Three charges, L = 1 with even parity: a moment bootstrap for the energy, and which identities to add

Particles 1, 2 and 3 move with masses 1, 10 and 2 and charges −1, −1 and 2, and their centre of mass is at rest. The distances of 1 and 2 from 3 are a and b, and from each other u. Throughout, ∇² stands for Σ∇ᵢ²/mᵢ and ∇f·∇g for Σ∇ᵢf·∇ᵢg/mᵢ, summed over the moving particles. E is the lowest level with orbital angular momentum 1 and even parity. In units with ħ = 1, in which the Coulomb energy of unit charges at unit distance is 1,
  H = −∇²/2 + V, with V = −2/a − 2/b + 1/u.
A large variational calculation gives E ≈ −0.942874 (computed), and the continuum for this symmetry starts at −5/6 (the symmetry rules out s orbitals). The task is to prove a lower bound without a basis set.

The configurations are |a − b| ≤ u ≤ a + b. The cosines of the triangle's angles at 1, 2 and 3 are c₁ = (a² + u² − b²)/(2au), c₂ = (b² + u² − a²)/(2bu) and c = (a² + b² − u²)/(2ab). The Cartesian coordinates x₁, y₁, x₂, y₂ are measured from 3. The lowest state with angular momentum 0 about the z axis is unique and has no nodes beyond those that its symmetry forces, so it is χ times a function of a, b and u, where χ = x₁y₂ − y₁x₂. As ∇²χ = 0, ∇²(χf) = χΔf, where Δf = ∇²f + 2∇χ·∇f/χ. Then
  |∇a|² = 3/2, |∇b|² = 3/5, |∇u|² = 11/10, ∇a·∇b = c/2, ∇a·∇u = c₁, ∇b·∇u = c₂/10, Δa = 6/a, Δb = 12/(5b), Δu = 22/(5u).

Let ψ be the lowest state, ⟨X⟩ the mean of X with weight |ψ|², and g = ∇ ln(ψ/χ). For any function f, ⟨f(H − E)⟩ = 0, which after integrating by parts reads
  ⟨f|g|²/2 + f(V − E) − Δf/4⟩ = 0.
For any vector field Y, integrating by parts gives
  ⟨Y·g + div Y/2⟩ = 0,
where div includes the weight |χ|², so that div(h∇v) = ∇h·∇v + hΔv. Here Y and ∇f must stay bounded near the charges, have no jumps, and grow at most like a power, so that no boundary term is left. The bootstrap keeps a few of these identities, forgets that they come from a wave function, and allows any probability distribution of the configuration and of g that satisfies them. The bound is the lowest energy of any allowed distribution. An identity that this distribution already satisfies can't improve it alone. One that it violates may not either, if other distributions tie with it. To prove a bound, add the identities with multipliers, so that f and Y become sums, and κ multiplies the virial theorem, ⟨|g|²/2 − V′/2⟩ = 0, where V′ is the derivative of V with respect to a dilation, which multiplies each term by its degree in length. Completing the square in g gives
  ⟨f(V − E) − κV′/2 − Δf/4 + div Y/2 − |Y|²/(2(f + κ))⟩ ≤ 0, provided that f ≥ 0 and f + κ ≥ 0.
So if the function in these brackets is nowhere negative with E₀ in place of E, then (E − E₀)⟨f⟩ ≥ 0, and E ≥ E₀. “Proved” means that this was verified rigorously for all configurations by Bernstein subdivision. Proved bounds are rounded down, and the gaps and their percentages come from the bounds and E as printed. Limits are for ε → 0⁺, and a vanishing probability can still add to a mean that is large there. The distributions are rounded, so they meet even the kept identities only to within about 3% of their terms.

Each round scans a list of 29 simple identities for single additions, taking each f with its matching Y. It also looks for groups, by adding all the identities up to some degree and, if they gain, dropping the least useful in turn. It sets aside additions that gain too little, are numerically doubtful, or would bring more than 8 new identities or 20 in all. Of the rest it keeps the one with the largest estimate of ln(old gap/new gap)/(n + 1), even if another has a better bound. Here n is the number of identities added, and the gap is to the computed E. Any other additions shown are picked afterwards, and only if their bounds are worse and don't nearly tie. The tests on the distributions also come afterwards, and play no part in the choice.

Start with (1), (2) and (3):
  (1) f = 1: ⟨|g|²⟩/2 − 2⟨1/a⟩ − 2⟨1/b⟩ + ⟨1/u⟩ − E = 0.
  (2) Y = ∇a: ⟨∇a·g⟩ + 3⟨1/a⟩ = 0.
  (3) Y = ∇b: ⟨∇b·g⟩ + 6⟨1/b⟩/5 = 0.
With f = 1 and Y = 0.67∇a + 1.67∇b, E ≥ −1.74 is proved, which leaves a gap of 0.80 to the computed E.
The allowed distribution with the lowest energy is about this one (computed), which no wave function has:
  probability 1 at a = 1/ε + 2, b = 2, u = 1/ε (particle 1 far away, in line on the same side of 3), with g = −0.67∇a − 1.67∇b
  probability 0.61ε at a = 2 + ε, b = ε, u = 2 (particle 2 at 3, in line on the same side of 3), with g = −0.67∇a − 1.67∇b
  probability 0.61ε at a = ε, b = 2 + ε, u = 2 (particle 1 at 3, in line on the same side of 3), with g = −0.67∇a − 1.67∇b

Round 1. Some of the candidate identities, tested on this distribution with E = −1.74:
  (4) f = u: ⟨u|g|²⟩/2 − 11⟨1/u⟩/10 + 1 − 2⟨u/a⟩ − 2⟨u/b⟩ − E⟨u⟩ = 0.
    Here the left side tends to +∞.
  (5) Y = u∇a: ⟨u∇a·g⟩ + 3⟨u/a⟩ + ⟨c₁⟩/2 = 0.
    Here the left side tends to −∞.
  (6) Y = u∇u: ⟨u∇u·g⟩ + 11/4 = 0.
    Here the left side tends to −∞.
  (7) f = b: ⟨b|g|²⟩/2 − 3⟨1/b⟩/5 − 2 − 2⟨b/a⟩ + ⟨b/u⟩ − E⟨b⟩ = 0.
    Here the left side is 3.47 − 0.67 − 2.00 − 2.44 + 0 + 3.48 ≈ 1.84.
  (8) f = a: ⟨a|g|²⟩/2 − 3⟨1/a⟩/2 − 2 − 2⟨a/b⟩ + ⟨a/u⟩ − E⟨a⟩ = 0.
    Here the left side tends to +∞.
  (9) Y = a∇a: ⟨a∇a·g⟩ + 15/4 = 0.
    Here the left side tends to −∞.
  (10) Y = a∇b: ⟨a∇b·g⟩ + 6⟨a/b⟩/5 + ⟨c⟩/4 = 0.
    Here the left side tends to −∞.
  (11) The virial theorem, from ⟨[H, G]⟩ = 0 for the generator G of dilations: ⟨|g|²⟩/2 − ⟨1/a⟩ − ⟨1/b⟩ + ⟨1/u⟩/2 = 0.
    Here the left side is 1.73 − 0.61 − 1.11 + 0 ≈ 0.01.
  (12) Y = ∇u: ⟨∇u·g⟩ + 11⟨1/u⟩/5 = 0.
    Here the left side is −0.503 + 0 ≈ −0.503.
Adding identities to those kept so far would give (computed):
  (4), (5), (6), (7), (8), (9) and (10): E ≥ −0.98
  (11): no gain (meaning under about 1% of what is left to gain)
  (12): no gain
Keep (4), (5), (6), (7), (8), (9) and (10). Leaving one of them out would give, for example (computed):
  (4), (5), (6), (7), (9) and (10) alone: E ≥ −1.06
  (4), (5), (6), (7), (8) and (10) alone: E ≥ −1.04
With f = 1 + 0.842a + 0.25b + 0.4775u and Y = (1.47 − 0.34a + 0.485u)∇a + (2.1 + 2.2a)∇b + 0.456u∇u, E ≥ −0.981 is proved, which leaves a gap of 0.038.

Round 2. Some of the candidate identities:
  (13) Y = u∇b: ⟨u∇b·g⟩ + 6⟨u/b⟩/5 + ⟨c₂⟩/20 = 0.
  (14) Y = b∇a: ⟨b∇a·g⟩ + 3⟨b/a⟩ + ⟨c⟩/4 = 0.
  (15) Y = b∇b: ⟨b∇b·g⟩ + 3/2 = 0.
Adding identities to those kept so far would give (computed):
  (13) and (14): E ≥ −0.967
  (15): E ≥ −0.978
  (14): E ≥ −0.978
  (11): E ≥ −0.978
  (12): no gain
  (13): E ≥ −0.975
Keep (13) and (14). With f = 1 + 0.43a + 0.132b + 0.65u and Y = (0.9 − 0.24a + 0.25b + 0.3u)∇a + (1.83 + a + 0.8u)∇b + 0.43u∇u, E ≥ −0.968 is proved, which leaves a gap of 0.025.
The allowed distribution with the lowest energy is left out, because once rounded it would make an addition that gains look useless.

Round 3. Some of the candidate identities:
  (16) Y = b∇u: ⟨b∇u·g⟩ + 11⟨b/u⟩/5 + ⟨c₂⟩/20 = 0.
  (17) f = b²: ⟨b²|g|²⟩/2 − 3/2 − 2⟨b²/a⟩ + ⟨b²/u⟩ − 2⟨b⟩ − E⟨b²⟩ = 0.
  (18) Y = b²∇a: ⟨b²∇a·g⟩ + 3⟨b²/a⟩ + ⟨bc⟩/2 = 0.
  (19) f = a²: ⟨a²|g|²⟩/2 − 15/4 − 2⟨a²/b⟩ + ⟨a²/u⟩ − 2⟨a⟩ − E⟨a²⟩ = 0.
  (20) Y = a²∇b: ⟨a²∇b·g⟩ + 6⟨a²/b⟩/5 + ⟨ac⟩/2 = 0.
  (21) Y = b²∇b: ⟨b²∇b·g⟩ + 9⟨b⟩/5 = 0.
Adding identities to those kept so far would give (computed):
  (11): E ≥ −0.9654
  (17), (18) and (21): E ≥ −0.9624
  (11), (12), (16), (17), (18), (19) and (20): E ≥ −0.9549
  (15): E ≥ −0.9662
  (12): E ≥ −0.9655
Keep (11), (12), (16), (17), (18), (19) and (20). Leaving one of them out would give, for example (computed):
  (12), (16), (17), (18), (19) and (20) alone: E ≥ −0.9565
  (11), (12), (17), (18), (19) and (20) alone: E ≥ −0.9562
With f = 1 + 0.76a + 0.073b + 0.325u + 0.0113a² + 0.009b², Y = (1.236 − 0.02a + 0.3b + 0.056u + 0.006b²)∇a + (2.16 + 1.5a + 0.3u + 0.02a²)∇b + (−0.4 − 0.09b + 0.5u)∇u and κ = 0.5, E ≥ −0.9553 is proved, which leaves a gap of 0.012.
One more round was tried, but did not end in a better proved bound.

With 19 identities, the gap is 1.6% of the first one, and 11% of the binding energy.